A four-state model of the dipole moment μ_z of methyl vinyl ketone, bounded by hand

Methyl vinyl ketone, C₄H₆O, has the SMILES C=CC(C)=O, whose order numbers its heavy atoms. Its heavy atoms are held planar, with these (x, y, z) in Å and their images under x → −x: C1 (0, 0.50, 1.61), C2 (0, 1.09, 0.41), C3 (0, 0.38, −0.90), C4 (0, −1.14, −0.93), O5 (0, 1.04, −1.94), H on C1 (0, −0.58, 1.72), H on C1 (0, 1.08, 2.53), H on C4 (−0.88, −1.54, −0.42), H on C4 (0, −1.47, −1.97). The other hydrogens lie on the outer bisectors, with C–H = 1.09 Å. π means odd in x. Take the Coulomb Hamiltonian Ĥ of 6 π electrons (32 more are frozen) in 6 orbitals: π₁² π₂² π₃² of Hartree–Fock (RHF) in cc-pVDZ, and the 3 virtual π combinations closest to the STO-3G space. A is the dipole moment μ_z, Σqz over all charges q, about the centre of nuclear charge (in D).

Keep only the RHF determinant Φ and the normalized parts π₃² → π₄² of ĤΦ, π₃ → π₄ of AΦ and π₂² → π₄² of ĤΦ. In that order, rounding defines a finite model. With rows separated by semicolons, the energy above Φ's, in 0.01 Eh, is
H = [0, 8, 0, 7; 8, 71, 4, 6; 0, 4, 38, −6; 7, 6, −6, 93],
and A = 3.122 + 0.1B, with
B = [0, 0, 53, 0; 0, 75, 53, 0; 53, 53, 38, 0; 0, 0, 0, −96].
Enclose ⟨B⟩ in the lowest eigenvector ψ of H, whose eigenvalue is E₀. Bounds are rounded outwards.

The bounds on s² and 2sΔ, and the second proof's energy U, are rounded up before they are used. Widths and the percentage come from the printed numbers.

Without its first row and column, H has Gershgorin discs that start at 71 − 4 − 6 = 61, 38 − 4 − 6 = 28 and 93 − 6 − 6 = 81. By interlacing, its second eigenvalue is at least β = 28. The discs of B give −96 ≤ B ≤ 144. A trial vector with mean energy U and variance σ² is within an angle of ψ whose sine s obeys s² ≤ σ²/(σ² + (β − U)²). If B has mean b and variance Δ² in it, splitting ψ along and across it gives b − 2sΔ − s²(b + 96) ≤ ⟨B⟩ ≤ b + 2sΔ + s²(144 − b).

Φ itself has U = b = 0, σ² = 8² + 7² = 113 and Δ² = 53² = 2809. So s² ≤ 113/(113 + 28²) ≈ 0.126, 2sΔ ≤ 37.7, and ⟨B⟩ lies in [−50, 56].

First-order perturbation theory gives (1, −8/71, 0/38, −7/93), and 20 times that rounds to v = (20, −2, 0, −2). Then v·v = 408, Hv = (−30, 6, 4, −58) and Bv = (0, −150, 954, 192), so U = −496/408 ≈ −1.21569, σ² = 4316/408 − U² ≈ 9.1005, b = −84/408 ≈ −0.206 and Δ² = 969480/408 − b² ≈ 2376. So s² ≤ 9.1005/(9.1005 + 29.216²) ≈ 0.0106, 2sΔ ≤ 10.1, and ⟨B⟩ lies in [−12, 12].

Correcting each entry but the first by its residual over H_ii − U gives (20, −2 − 3.6/72.2, −4/39.2, −2 + 60.4/94.2), and 5 times that rounds to v = (100, −10, −1, −7). Then v·v = 10150, Hv = (−129, 44, −36, −5) and Bv = (−53, −803, 4732, 672), so U = −13269/10150 ≈ −1.307291, σ² = 19898/10150 − U² ≈ 0.25139, b = −6706/10150 ≈ −0.661 and Δ² = 23491026/10150 − b² ≈ 2314. So s² ≤ 0.25139/(0.25139 + 29.307²) ≈ 0.000293, 2sΔ ≤ 1.65, and ⟨B⟩ lies in [−2.4, 1.1].

A second proof needs no gap. If H + λB − L is positive, its mean in ψ gives λ⟨B⟩ ≥ L − E₀ ≥ L − U, with U = −1.3072 from the last v. Each L is just under the lowest eigenvalue of H + λB, found numerically, at the best of 12 round λ of each sign. For λ = 0.01 and L = −1.3149 that matrix is [1.3149, 8, 0.53, 7; 8, 73.0649, 4.53, 6; 0.53, 4.53, 39.6949, −6; 7, 6, −6, 93.3549]. Eliminating from the last row up, exactly but shown rounded, leaves [0.79002, 7.5501, 0.9799; 7.5501, 72.67927, 4.91563; 0.9799, 4.91563, 39.30927], then [0.76559, 7.42757; 7.42757, 72.06458], and finally 0.76559 − 7.42757²/72.06458 ≈ 5×10⁻⁵. All pivots are positive, so ⟨B⟩ ≥ (−1.3149 + 1.3072)/0.01 = −0.77.

For λ = −0.01 and L = −1.3234 that matrix is [1.3234, 8, −0.53, 7; 8, 71.5734, 3.47, 6; −0.53, 3.47, 38.9434, −6; 7, 6, −6, 95.2834]. Eliminating from the last row up, exactly but shown rounded, leaves [0.80914, 7.55921, −0.08921; 7.55921, 71.19558, 3.84782; −0.08921, 3.84782, 38.56558], then [0.80894, 7.56811; 7.56811, 70.81167], and finally 0.80894 − 7.56811²/70.81167 ≈ 8×10⁻⁵. All pivots are positive, so ⟨B⟩ ≤ (−1.3234 + 1.3072)/(−0.01) = 1.62.

The second proof's interval is 1.5 times narrower than the first proof's best. Together they put ⟨B⟩ in [−0.77, 1.1], and this model's ⟨A⟩ in [3.045, 3.232] D. Diagonalization (uncertified) gives E₀ = −1.3130, a second eigenvalue of 36.7 against β = 28, and ⟨B⟩ = 0.420, of whose size the width is 445%. With all ¹A′ states of these orbitals, ⟨A⟩ would be 2.51; the bounds cover neither the truncation nor the rounding.